Keeping one direction of a positive remainder for a linear rotor in an axial field

(a) A linear rotor has H = L² + V with V = −cos²θ − cos⁴θ, in units of its rotational constant. E₀ is its lowest energy. Compare V with a solvable potential, then improve that bound by the Cauchy–Schwarz inequality.
(b) As in (a), with V = −2 cos²θ − cos⁴θ.

Bounds are rounded outwards (lower ones down, upper ones up). Percentages come from the rounded numbers as printed.

(a) The ground state has no node, so work among functions of θ alone. Here ∇²ψ = ψ″ + ψ′ cot θ, with weight sin θ. With c = cos θ ∈ [−1, 1], V = −c⁴ − c².

Without V, H₀ has the levels n(n + 1), with φ = 1 at energy e₀ = 0 and a gap Δ = 2 above it. The remainder P = V + 2 is nonnegative,
  V + 2 = −c⁴ − c² + 2 = (1 − c²)(c² + 2) ≥ 0
and dropping it gives E₀ ≥ −2.

Keep instead P ≥ |Pφ⟩⟨Pφ|/⟨P⟩ and H₀ ≥ e₀ + Δ(1 − |φ⟩⟨φ|). Their sum exceeds e₀ by at least the lower eigenvalue δ of a 2 × 2 matrix on the span of φ and Pφ, with trace Δ + ⟨P²⟩/⟨P⟩ and determinant Δ⟨P⟩. Averaging over the normalized measure, ⟨cⁿ⁺²⟩/⟨cⁿ⟩ = (n + 1)/(n + 3) and odd moments vanish, so ⟨c²⟩ = 1/3, ⟨c⁴⟩ = 1/5, ⟨c⁶⟩ = 1/7 and ⟨c⁸⟩ = 1/9. Then
  ⟨P⟩ = ⟨−c⁴ − c² + 2⟩ = −1/5 − 1/3 + 2 = 22/15
  ⟨P²⟩ = ⟨c⁸ + 2c⁶ − 3c⁴ − 4c² + 4⟩ = 1/9 + 2/7 − 3/5 − 4/3 + 4 = 776/315
  trace = 2 + (776/315)/(22/15) = 850/231 and determinant = 44/15
so E₀ ≥ −2 + δ = −2 + 425/231 − √((425/231)² − 44/15) > −0.8323. From above, φ itself gives E₀ ≤ −2 + 22/15 = −8/15 < −0.5333.

Take ψ = 1 + c²/4 + c⁴/4, so that ψ′ = (−c³ − c/2) sin θ. With ⟨c¹⁰⟩ = 1/11 and ⟨c¹²⟩ = 1/13 as well,
  norm = ⟨c⁸/16 + c⁶/8 + 9c⁴/16 + c²/2 + 1⟩ = 1/144 + 1/56 + 9/80 + 1/6 + 1 = 1643/1260
  kinetic = ⟨−c⁸ + 3c⁴/4 + c²/4⟩ = −1/9 + 3/20 + 1/12 = 11/90
  potential = ⟨−c¹²/16 − 3c¹⁰/16 − 11c⁸/16 − 17c⁶/16 − 3c⁴/2 − c²⟩ = −1/208 − 3/176 − 11/144 − 17/112 − 3/10 − 1/3 = −39791/45045
and E₀ ≤ (11/90 − 39791/45045)/(1643/1260) < −0.5837.

So −0.8323 ≤ E₀ ≤ −0.5837, a gap of 18% of the zero-point energy (1.41). Numerically (uncertified) E₀ ≈ −0.58855. On the same scale the lower bounds −2.0000 and −0.8323 miss it by 100% and 17%, and the upper bounds −0.5333 and −0.5837 by 3.9% and 0.34%. The projection recovers 83% of what dropping P lost.

(b) With c = cos θ ∈ [−1, 1], V = −c⁴ − 2c².

Without V, H₀ has the levels n(n + 1), with φ = 1 at energy e₀ = 0 and a gap Δ = 2 above it. The remainder P = V + 3 is nonnegative,
  V + 3 = −c⁴ − 2c² + 3 = (1 − c²)(c² + 3) ≥ 0
and dropping it gives E₀ ≥ −3.

Averaging over the normalized measure, ⟨cⁿ⁺²⟩/⟨cⁿ⟩ = (n + 1)/(n + 3) and odd moments vanish, so ⟨c²⟩ = 1/3, ⟨c⁴⟩ = 1/5, ⟨c⁶⟩ = 1/7 and ⟨c⁸⟩ = 1/9. Then
  ⟨P⟩ = ⟨−c⁴ − 2c² + 3⟩ = −1/5 − 2/3 + 3 = 32/15
  ⟨P²⟩ = ⟨c⁸ + 4c⁶ − 2c⁴ − 12c² + 9⟩ = 1/9 + 4/7 − 2/5 − 4 + 9 = 1664/315
  trace = 2 + (1664/315)/(32/15) = 94/21 and determinant = 64/15
so E₀ ≥ −3 + δ = −3 + 47/21 − √((47/21)² − 64/15) > −1.624. From above, φ itself gives E₀ ≤ −3 + 32/15 = −13/15 < −0.866.

Take ψ = 1 + c²/2 + c⁴/2, so that ψ′ = (−2c³ − c) sin θ. With ⟨c¹⁰⟩ = 1/11 and ⟨c¹²⟩ = 1/13 as well,
  norm = ⟨c⁸/4 + c⁶/2 + 5c⁴/4 + c² + 1⟩ = 1/36 + 1/14 + 1/4 + 1/3 + 1 = 106/63
  kinetic = ⟨−4c⁸ + 3c⁴ + c²⟩ = −4/9 + 3/5 + 1/3 = 22/45
  potential = ⟨−c¹²/4 − c¹⁰ − 9c⁸/4 − 7c⁶/2 − 3c⁴ − 2c²⟩ = −1/52 − 1/11 − 1/4 − 1/2 − 3/5 − 2/3 = −4562/2145
and E₀ ≤ (22/45 − 4562/2145)/(106/63) = −7378/7579 < −0.973.

So −1.624 ≤ E₀ ≤ −0.973, a gap of 33% of the zero-point energy (2.00). Numerically (uncertified) E₀ ≈ −1.0000. On the same scale the lower bounds −3.000 and −1.624 miss it by 100% and 31%, and the upper bounds −0.866 and −0.973 by 6.7% and 1.4%. The projection recovers 69% of what dropping P lost. Temple's inequality can't use this φ and this gap, because ⟨P⟩ ≥ Δ.